C–H stretches of selenoformaldehyde with 2 quanta

In selenoformaldehyde (SMILES C=[Se]), take 2 C–H bonds that share their C atom, and no other motion. With Δrᵢ a bond's extension and Morse parameters a = 1.96 Å⁻¹, let xᵢ = aᵢΔrᵢ ∈ ℝ, pᵢ = −i∂/∂xᵢ and yᵢ = 1 − exp(−xᵢ). Masses, angles and B3LYP/def2-TZVPP force constants, rounded, give in cm⁻¹

H = 69.7(p₁² + p₂²) − 4.79p₁p₂ + 35700(y₁² + y₂²) + 390y₁y₂.

With eigenvalues E₀ ≤ E₁ ≤ … counted by multiplicity, enclose the cluster E₃ to E₅, in which the bonds share 2 quanta. All claims are about this model, not about experiment.

Bounds, including derived ones and the highest Ritz value, are rounded outwards (lower ones down, upper ones up), and the fraction paid for each cross term is rounded up. Percentages come from the printed numbers.

Uncoupled, the Morse levels are 3154.863(v + ½) − 69.7(v + ½)². In products of those states the cluster's diagonal energies are 9012.5 for |20⟩, |02⟩; 9152.7 for |11⟩. Moving one quantum gives elements such as ⟨20|H|11⟩ = −58.1; for harmonic bonds 1 and 2 with a single quantum it would be −2.395·22.63 + 195/22.63 = −45.6, where 22.63 is √(35700/69.7). The eigenvalues of this block are the usual local-mode estimate, and are not bounds.

To count levels, pay for each cross term out of its two squares (2|ab| ≤ a² + b²). That leaves 0.965 of the pᵢ² terms and 0.994 of the yᵢ² terms, so H is at least a sum of Morse oscillators with levels 3089.850(v + ½) − 67.2605(v + ½)². It gives E₃ ≥ 8832.3, which is 139 too low. But it has just 6 states with at most 2 quanta, and the lowest of the others, |03⟩, proves E₆ ≥ 11518.6.

That is 2328 above the highest Ritz value in those 6 products, 9190.68, so Temple's inequality, with that Ritz vector's variance, gives E₅ ≥ 9185.08. For the other levels it would divide by spacings inside the cluster. Lehmann's method needs only the outer gap: if (H − λ)(H − 11518.6) is negative on a j-dimensional space, then E_(6−j) > λ. The table gives the distance between Lehmann's and Ritz's bounds before rounding, for three levels and for the widest in the cluster, which is also given relative to the cluster's spread of 217.

quanta in the basis | functions | E₀ | E₃ | E₅ | widest | widest/spread | time
≤ 2 | 6 | 0.040 | 4.4 | 5.6 | 5.6 | 2.6% | 20 ms
≤ 4 | 15 | 0.00028 | 0.85 | 0.44 | 0.85 | 0.39% | 30 ms
≤ 6 | 28 | 4.9×10⁻⁶ | 0.012 | 0.0075 | 0.012 | 0.0055% | 30 ms
≤ 8 | 45 | 2.4×10⁻⁷ | 0.00029 | 0.00024 | 0.00031 | 0.00014% | 40 ms

The best enclosures are 3119.59500 ≤ E₀ ≤ 3119.59501 and the following. The last column is the Ritz state's weight on products with all quanta in one bond, uncertified.

level | enclosure | block's eigenvalue | which is | weight
E₃ | [8971.26482, 8971.26512] | 8973.06 | too high | 0.83
E₄ | [9012.55465, 9012.55497] | 9014.37 | too high | 1.00
E₅ | [9188.42355, 9188.42380] | 9190.21 | too high | 0.17

The same calculation encloses the lower clusters. The lowest 2 levels of a cluster span [85.204, 85.205] with 1 quantum and [41.289, 41.291] with 2. So for these C–H bonds the span provably shrinks from 1 to 2 quanta.

Gaps and ratios use the printed bounds unless stated. Intermediate decimals and uncertified values are each rounded from full precision.